The magnetization curve of the spin-(3/2, ½, 3/2) XX chain of linked triangles with biquadratic exchange

Each cell n ∈ ℤ has spins aₙ, bₙ and cₙ of lengths 3/2, ½ and 3/2 (ħ = 1), and

H = H₀ − h Sᶻ_total, with H₀ = Σₙ [aˣₙbˣₙ + aʸₙbʸₙ + bˣₙcˣₙ + bʸₙcʸₙ + aˣₙcˣₙ + aʸₙcʸₙ + 0.75 (cˣₙaˣₙ₊₁ + cʸₙaʸₙ₊₁) − 0.1 (aₙ·cₙ)²].

Bound M, the ground state's Sᶻ per cell, for h ≥ 0.

Bounds on energies, M and h are rounded outwards (lower ones down, upper ones up). Widths come from the printed bounds.

Let e(h) be the ground-state energy per cell. At h = 1.6, the translates of

K = aˣ₁bˣ₁ + aʸ₁bʸ₁ + bˣ₁cˣ₁ + bʸ₁cʸ₁ + aˣ₁cˣ₁ + aʸ₁cʸ₁ + 0.75 (cˣ₁aˣ₂ + cʸ₁aʸ₂) − 0.1 (a₁·c₁)² − 1.25 aᶻ₁ − 0.35 aᶻ₂ − 1.6 bᶻ₁ − 1.6 cᶻ₁

add up to H. The lowest sectors of K begin at −6.893 for total Sᶻ = 1 (22 states), −7.13905 for 2 (16), −6.998 for 3 (9) and −6.620 for 4 (4). So e(1.6) ≥ −7.140.

Below, L ≤ e comes in the same way from clusters of up to seven spins, with optimized weights. These are separate certificates, which are not printed, and L(1.6) = −6.953 improves on the bound from K. A matrix-product state with ⟨H₀⟩ ≤ ε and magnetization m (both rounded safely) gives e ≤ U = ε − hm, rounded up. Reversing all spins shows that M ≥ 0 for h > 0. A ground state at h is a trial state at h′, so (h′ − h)M ≤ U(h) − L(h′), and the best h′ on each side gives the last column. A cluster certificate proves M = 3.5 for h > 2.239.

h | ε | m | U | L | proved M
0 | −5.2482 | 0.0003 | −5.2482 | −5.361 | within ±0.81
0.2 | −5.2324 | 0.5684 | −5.346 | −5.456 | 0 to 0.95
0.4 | −5.1912 | 0.7056 | −5.4734 | −5.591 | 0.28 to 1.10
0.6 | −5.1211 | 0.8458 | −5.6285 | −5.734 | 0.44 to 1.23
0.8 | −5.0181 | 0.9926 | −5.8121 | −5.915 | 0.59 to 1.38
1 | −4.8761 | 1.1502 | −6.0263 | −6.132 | 0.73 to 1.55
1.2 | −4.6854 | 1.3233 | −6.2733 | −6.362 | 0.89 to 1.70
1.4 | −4.4319 | 1.518 | −6.5571 | −6.648 | 1.07 to 1.92
1.6 | −4.0953 | 1.742 | −6.8825 | −6.953 | 1.30 to 2.15
1.8 | −3.6473 | 2.0051 | −7.2564 | −7.323 | 1.52 to 2.42
2 | −3.0222 | 2.3332 | −7.6886 | −7.739 | 1.83 to 2.72
2.2 | −0.5062 | 3.5 | −8.2062 | −8.231 | 2.33 to 3.5
2.4 | −0.50625 | 3.5 | −8.90625 | −8.90625 | 3.5

The trial magnetization rises at every step of this grid until it saturates.

At h = 1.2, the rows 0.6 and 1.6 give (−5.734 + 6.2733)/0.6 ≤ M ≤ (−6.2733 + 6.953)/0.4. That interval depends on the cluster (a run of sites in the order a₁, b₁, c₁, a₂, …) as follows. The row a₁…a₂ beats the −7.140 of K on the same cluster, because K has simple weights in place of the optimal ones.

best of up to three clusters of each length, by the sum of both L | L(0.6) | L(1.6) | M(1.2) | width, as a part of saturation | time
a₁…a₂ | −5.967 | −7.132 | 0.51 to 2.15 | 47% | 0.05 s
c₁…a₃ | −5.812 | −7.013 | 0.76 to 1.85 | 31% | 0.3 s
a₁…c₂ | −5.791 | −6.996 | 0.80 to 1.81 | 29% | 0.3 s
first table (up to 7 spins) | −5.734 | −6.953 | 0.89 to 1.70 | 23% | 2 s

The rounded table can't prove an exactly flat plateau, but it limits how wide one can be. A state of magnetization M has ⟨H₀⟩ ≥ L + hM for every row of the first table. To be a ground state it must lie at or below every trial energy, which is possible only between the fields listed here for chosen values of M.

M | ⟨H₀⟩ ≥ | lowest h | highest h
1/2 | −5.356 | 0 | (−5.1211 + 5.356)/(0.8458 − 0.5) ≤ 0.68
3/2 | −4.548 | (−4.548 + 4.8761)/(1.5 − 1.1502) ≥ 0.93 | (−3.6473 + 4.548)/(2.0051 − 1.5) ≤ 1.79
5/2 | −2.731 | (−2.731 + 3.6473)/(2.5 − 2.0051) ≥ 1.85 | (−0.50625 + 2.731)/(3.5 − 2.5) ≤ 2.23